A sum of squares for a cluster–Ising model on an open chain of three sites

Each site has a spin ½ with Pauli matrices X, Y, Z, and a string is a product of these. Enclose the lowest eigenvalue E₀ of
  (a) H = −X₁Z₂ − 2Z₁X₂Z₃ − Z₂X₃ − Z₁Z₂ − Z₂Z₃
  (b) H = −2X₁Z₂ − Z₁X₂Z₃ − 2Z₂X₃ − 4X₁X₂ − 4X₂X₃
  (c) H = −2X₁Z₂ − Z₁X₂Z₃ − 2Z₂X₃ + 2X₁X₂ + 2X₂X₃

Bounds are rounded outwards (lower ones down, upper ones up). Unless stated otherwise, percentages come from the rounded numbers as printed.

(a) Giving each term its own lowest eigenvalue, E₀ ≥ −6. The aim is to write the energy as a constant plus squares A†A, whose means cannot be negative. H is unchanged by the site permutation (1 3). Average the ground state over the group that this generates, and write ≃ between operators that then have equal means. Then H ≃ −2X₁Z₂ − 2Z₁X₂Z₃ − 2Z₁Z₂. In A†A, two strings with real coefficients leave a cross term only if they commute, and a relative factor i reverses that. Take
  A₁ = 12X₂ + 2iY₁ + 6iX₁Y₂ + 4iZ₁Y₂ − 5Z₁Z₃
    A₁†A₁ = 225 − 144X₁Z₂ − 96Z₁Z₂ − 120Z₁X₂Z₃ − 20X₁Z₃ + 60Y₁Y₂Z₃ ≃ 225 − 144X₁Z₂ − 96Z₁Z₂ − 120Z₁X₂Z₃ − 20Z₁X₃ + 60Y₁Y₂Z₃
  A₂ = 6Z₂ − 4Z₃ + 5iY₁X₂Z₃ + 2Z₁X₂
    A₂†A₂ = 81 − 48Z₂Z₃ − 60Y₁Y₂Z₃ − 16Z₁X₂Z₃ + 20X₁Z₃ ≃ 81 − 48Z₁Z₂ − 60Y₁Y₂Z₃ − 16Z₁X₂Z₃ + 20Z₁X₃
Let W = A₁†A₁ + A₂†A₂, and compare it with the energy term by term:
operator | coefficient in W | in 72H
X₁Z₂ | −144 | −144
Z₁X₂Z₃ | −120 − 16 = −136 | −144
Z₁Z₂ | −96 − 48 = −144 | −144
Z₁X₃ | −20 + 20 = 0 | 0
Y₁Y₂Z₃ | 60 − 60 = 0 | 0
1 | 225 + 81 = 306 | 0
So 72H ≃ W − 306 − 8Z₁X₂Z₃. As ⟨W⟩ ≥ 0 and no string's mean exceeds 1 in size, E₀ ≥ (−306 − 8)/72 = −157/36 ≥ −4.3612.

For an upper bound, take the state (unnormalized, with Z = 1 on ↑):
  6|↑↑↑⟩ + 4|↑↑↓⟩ + 3|↑↓↑⟩ − 4|↑↓↓⟩ + 4|↓↑↑⟩ + 3|↓↑↓⟩ − 4|↓↓↑⟩ + 6|↓↓↓⟩ on sites 1, 2 and 3, with ⟨X₁Z₂⟩ = ⟨Z₂X₃⟩ = 72/77, ⟨Z₁Z₂⟩ = ⟨Z₂Z₃⟩ = 27/77, ⟨Z₁X₂Z₃⟩ = 68/77
This gives ⟨H⟩ = −72/77 − 2·(68/77) − 72/77 − 27/77 − 27/77 = −334/77 ≤ −4.3376.

Hence −4.3612 ≤ E₀ ≤ −4.3376, a gap of 0.54% of the trial energy's depth below the spectrum's mean (at 0). Numerically (uncertified) E₀ ≈ −4.3402, so the lower bound has 89% of the slack. Of the unrounded lower bound's slack in the ground state, in shares rounded to add up, the squares in turn hold 40%, 2%, and the leftover terms 58%.

(b) Term by term, E₀ ≥ −13. Average as before. Then H ≃ −4X₁Z₂ − Z₁X₂Z₃ − 8X₁X₂. Take
  A₁ = 9 − 4X₁Z₂ − Z₁X₂Z₃ − 8X₁X₂
    A₁² = 162 − 72X₁Z₂ − 18Z₁X₂Z₃ − 144X₁X₂ + 8Y₁Y₂Z₃
Let W = A₁²:
operator | in W | in 18H
X₁Z₂ | −72 | −72
Z₁X₂Z₃ | −18 | −18
X₁X₂ | −144 | −144
Y₁Y₂Z₃ | 8 | 0
1 | 162 | 0
So 18H ≃ W − 162 − 8Y₁Y₂Z₃. Thus E₀ ≥ (−162 − 8)/18 = −85/9 ≥ −9.4445.

For an upper bound, take the state:
  2|↑↑↑⟩ + 7|↑↑↓⟩ + 7|↑↓↑⟩ − 2|↑↓↓⟩ + 7|↓↑↑⟩ + 2|↓↑↓⟩ − 2|↓↓↑⟩ + 7|↓↓↓⟩ on sites 1, 2 and 3, with ⟨X₁X₂⟩ = ⟨X₂X₃⟩ = 45/53, ⟨X₁Z₂⟩ = ⟨Z₂X₃⟩ = ⟨Z₁X₂Z₃⟩ = 28/53
This gives ⟨H⟩ = −2·(28/53) − 28/53 − 2·(28/53) − 4·(45/53) − 4·(45/53) = −500/53 ≤ −9.4339.

Hence −9.4445 ≤ E₀ ≤ −9.4339, a gap of 0.11% of the trial energy's depth below the spectrum's mean (at 0). Numerically E₀ ≈ −9.4340, so the lower bound has over 99% of the slack.

(c) Term by term, E₀ ≥ −9. Average as before. Then H ≃ −4X₁Z₂ − Z₁X₂Z₃ + 4X₁X₂. Take
  A₁ = 4 + 6X₁X₂ + 4iY₂ + iY₁Z₃
    A₁†A₁ = 69 + 48X₁X₂ − 48X₁Z₂ − 12Z₁X₂Z₃ + 8Y₁Y₂Z₃
Let W = A₁†A₁:
operator | in W | in 12H
X₁Z₂ | −48 | −48
Z₁X₂Z₃ | −12 | −12
X₁X₂ | 48 | 48
Y₁Y₂Z₃ | 8 | 0
1 | 69 | 0
So 12H ≃ W − 69 − 8Y₁Y₂Z₃. Thus E₀ ≥ (−69 − 8)/12 = −77/12 ≥ −6.4167.

For an upper bound, take the state:
  2|↑↑↑⟩ + |↑↑↓⟩ + |↑↓↑⟩ − 2|↑↓↓⟩ + |↓↑↑⟩ + 2|↓↑↓⟩ − 2|↓↓↑⟩ + |↓↓↓⟩ on sites 1, 2 and 3, with ⟨X₁X₂⟩ = ⟨X₂X₃⟩ = −3/5, ⟨X₁Z₂⟩ = ⟨Z₂X₃⟩ = ⟨Z₁X₂Z₃⟩ = 4/5
This gives ⟨H⟩ = −2·(4/5) − 4/5 − 2·(4/5) + 2·(−3/5) + 2·(−3/5) = −32/5 = −6.4.

Hence −6.4167 ≤ E₀ ≤ −6.4, a gap of 0.26% of the trial energy's depth below the spectrum's mean (at 0). Numerically E₀ ≈ −6.4031, so the lower bound has 81% of the slack.